NH₃⁹⁺ as a chain of two pairs, lowest π state: a two-sided bound from Temple's inequality, with the next level bounded by Sturmians

An electron moves around these fixed nuclei, with positions (x, y, z) in bohr:
  1: charge 7 at (0, 0, −0.02)
  2: charge 1 at (0, 0, 1.18)
  3: charge 1 at (0, 0, 2.98)
  4: charge 1 at (0, 0, 4.18)
E is the lowest level that is odd in x. In atomic units, without the constant repulsion between the nuclei, H = −∇²/2 + V, where V is the sum over the nuclei of −(charge)/(distance from the nucleus). The lowest such state is χ = x times a positive function, as it has no nodes beyond those that its symmetry forces. Since ∇²χ = 0, ∇²(χf) = χΔf, where Δf = ∇²f + 2∇χ·∇f/χ.
A variational calculation with many Gaussians gives E ≈ −7.469 (computed). It guides the search, but the proof does not rely on it. The task is to bound E from both sides, without a basis set. Proved bounds are rounded outwards at each step, and the window comes from the printed bounds.

Let E₁ be the next level among states that are odd in x and even in y, as the lowest one is. On these states (H − E)(H − E₁) ≥ 0, as no level lies between. For a trial state with mean ⟨H⟩ < E₁ and variance σ² = ⟨H²⟩ − ⟨H⟩², that gives
  ⟨H⟩ − σ²/(E₁ − ⟨H⟩) ≤ E ≤ ⟨H⟩ (Temple's inequality).
E₁ may be replaced by a proved lower bound that is still above ⟨H⟩, but not by a variational estimate, which is too high. So first bound E₁ from below.

Let T = (k² − ∇²)/2. By the Birman–Schwinger principle, H has as many levels below −k²/2 as −kT⁻¹V has eigenvalues above k. For one nucleus of charge Z, that operator's eigenvalues are Z/n, and its eigenfunctions are the Sturmians of shell n, which are hydrogen-like orbitals that all have the exponent k. Keep the shells n ≤ N on each nucleus, and raise its other eigenvalues to Z/(N + 1). In the inner product ⟨f|T|g⟩, that gives
  −kT⁻¹V ≤ C + F,
where the number C is the sum of Z/(N + 1) over the nuclei, and F is the sum of Z(1/n − 1/(N + 1)) times the projection on each shell that is kept. F has finite rank, so its eigenvalues are those of a small matrix of the Sturmians' overlaps. These are polynomials times exponentials, such as (1 + kR) exp(−kR) for two 1s Sturmians a distance R apart. If C plus F's second largest eigenvalue on these states is at most k, then E₁ ≥ −k²/2. Here are the smallest such k, rounded up, as shells are added:
  N | size of the matrix | C | k | F's two largest eigenvalues | −k²/2, rounded down
  2 | 4 | 3.333 | 3.53 | 1.172, 0.194 | −6.3
  3 | 12 | 2.500 | 3.18 | 1.783, 0.676 | −5.1
At k = 3.18, the condition was verified in interval arithmetic, which proves E₁ ≥ −5.1.

Terms that are alike share a coefficient, and are written as sums:
  Σ is over all the nuclei
  Σ_A is over nucleus 1
  Σ_B is over nucleus 2
  Σ_C is over nucleus 3
  Σ_K is over the pair (1, 2), 1.2 apart
  Σ_L is over the pair (3, 4), 1.2 apart
  Σ_M is over the pair (2, 3), 1.8 apart
Inside a sum, a is the electron's distance from the first nucleus and b from the second. So |∇a| = 1 and Δa = 4/a, and c = ∇a·∇b is the cosine of the angle between the directions to the two nuclei. Also r² = x² + y² + z².

Now take ψ = χP, with P a combination of Slater-like functions, so that Hψ = χ(VP − ΔP/2). The variance is the mean square of Hψ/ψ − ⟨H⟩, the deviation of the local energy. The tables of regions show where that is large, but do not steer the search. Each round scans a fixed list of functions, with exponents and constants sized from the variational calculation, skipping any that are nearly combinations of those in use. Of the candidates that do not raise ⟨H⟩ too far, it keeps the one that gives the least σ². The others shown are sampled afterwards, favouring a low σ² or ⟨H⟩ but leaving out near-ties with the one kept. These rounds are only computed, and the last state is then treated rigorously.

Using the computed E, draw an exponent at random near 0.9√(−2E), and round it. Start with equal orbitals on all the nuclei, P = Σ(exp(−3.5a)).
Then ⟨H⟩ ≈ −2.57 and σ² ≈ 33. As ⟨H⟩ is above −5.1, this gives no lower bound yet.

Round 1. The variance comes from these regions:
  region | probability | share of σ² | mean deviation there
  within 0.3 of nucleus 1 | 1% | 1% | −6
  within 0.3 of nucleus 2 | 2% | 13% | 16
  within 0.3 of nucleus 3 | 1% | 17% | 19
  within 0.3 of nucleus 4 | 1% | 19% | 20
  in between | 76% | 43% | −0.1
  over 1 from every nucleus | 19% | 7% | −3.1
Some of the candidates have these Laplacians:
  f = Σ_B(exp(−3.5a)), Δf = Σ_B((12.25 − 14/a) exp(−3.5a)).
  f = Σ_K(exp(−3.5a)/(0.5 + b)), Δf = Σ_K((−14/(a(0.5 + b)) + 12.25/(0.5 + b) − 4/(b(0.5 + b)²) + 7c/(0.5 + b)² + 2/(0.5 + b)³) exp(−3.5a)).
  f = Σ_C(exp(−10a)), Δf = Σ_C((100 − 40/a) exp(−10a)).
  f = Σ_K(exp(−3.5a)/(2 + b)), Δf = Σ_K((−14/(a(2 + b)) + 12.25/(2 + b) − 4/(b(2 + b)²) + 7c/(2 + b)² + 2/(2 + b)³) exp(−3.5a)).
  f = Σ_A(exp(−3.5a)), Δf = Σ_A((12.25 − 14/a) exp(−3.5a)).
  f = z exp(−3.5√(1 + r²))/(1 + r²), Δf = (−24.5z/((1 + r²)√(1 + r²)) − 14z/(1 + r²)² + 12.25r²z/(1 + r²)² + 17.5r²z/((1 + r²)²√(1 + r²)) + 8r²z/(1 + r²)³) exp(−3.5√(1 + r²)).
With the coefficients that minimize σ² for each of the 90 candidates, the results include:
  function | its coefficient | ⟨H⟩ | σ²
  Σ_B(exp(−3.5a)) | no gain (meaning under about 1%)
  Σ_K(exp(−3.5a)/(0.5 + b)) | 5100 | −7.3767 | 0.818
  Σ_C(exp(−10a)) | −0.83 | −2.6886 | 29.8
  Σ_K(exp(−3.5a)/(2 + b)) | 2200 | −7.4570 | 0.109
  Σ_A(exp(−3.5a)) | 490 | −7.4540 | 0.0664
  z exp(−3.5√(1 + r²))/(1 + r²) | 3100 | −3.5292 | 1.92
Keep Σ_A(exp(−3.5a)). Rounded, P = Σ(exp(−3.5a)) + 500 Σ_A(exp(−3.5a)).
Then ⟨H⟩ ≈ −7.454 and σ² ≈ 0.066. Temple's correction is about 0.066/2.4 ≈ 0.028.

Round 2. The variance comes from these regions:
  region | probability | share of σ² | mean deviation there
  within 0.3 of nucleus 1 | 6% | 1% | −0.07
  within 0.3 of nucleus 2 | under 0.5% | 1% | −2.5
  over 1 from every nucleus | 16% | 19% | 0.19
  elsewhere | 78% | 79% | −0.03
Some of the candidates have these Laplacians:
  f = Σ_K(exp(−1.75a − 1.75b)), Δf = Σ_K((−7/a − 7/b + 6.125(1 + c)) exp(−1.75a − 1.75b)).
  f = Σ_L(b² exp(−3.5a)), Δf = Σ_L((10 − 14b²/a + 12.25b² − 14bc) exp(−3.5a)).
  f = Σ_K(b exp(−3.5a)), Δf = Σ_K((4/b − 14b/a + 12.25b − 7c) exp(−3.5a)).
  f = Σ_M(ab exp(−3a − 3b)), Δf = Σ_M((4a/b + 4b/a − 6a(3 + c) − 6b(3 + c) + 2c + 18ab(1 + c)) exp(−3a − 3b)).
With the coefficients that minimize σ² for each of the 89 candidates, the results include:
  function | its coefficient | ⟨H⟩ | σ²
  Σ_K(exp(−1.75a − 1.75b)) | −110 | −7.4609 | 0.0399
  Σ_L(b² exp(−3.5a)) | no gain
  Σ_K(b exp(−3.5a)) | −74 | −7.4666 | 0.0144
  z exp(−3.5√(1 + r²))/(1 + r²) | 750 | −7.4662 | 0.0199
  Σ_M(ab exp(−3a − 3b)) | no gain
Keep Σ_K(b exp(−3.5a)). Rounded, P = Σ(exp(−3.5a)) + 600 Σ_A(exp(−3.5a)) − 70 Σ_K(b exp(−3.5a)).
Then ⟨H⟩ ≈ −7.4666 and σ² ≈ 0.014. Temple's correction is about 0.014/2.4 ≈ 0.0058.
In one more round, the best candidate needs very large coefficients, so stop here.

For the last state kept, integration with interval arithmetic on boxes, with separate bounds at the nuclei and far away, gives −7.46697 ≤ ⟨H⟩ ≤ −7.46632 and σ² ≤ 0.0146. Temple's correction is at most 0.0146/2.36 ≤ 0.00619, which proves −7.47316 ≤ E ≤ −7.46632, a window of 0.0068.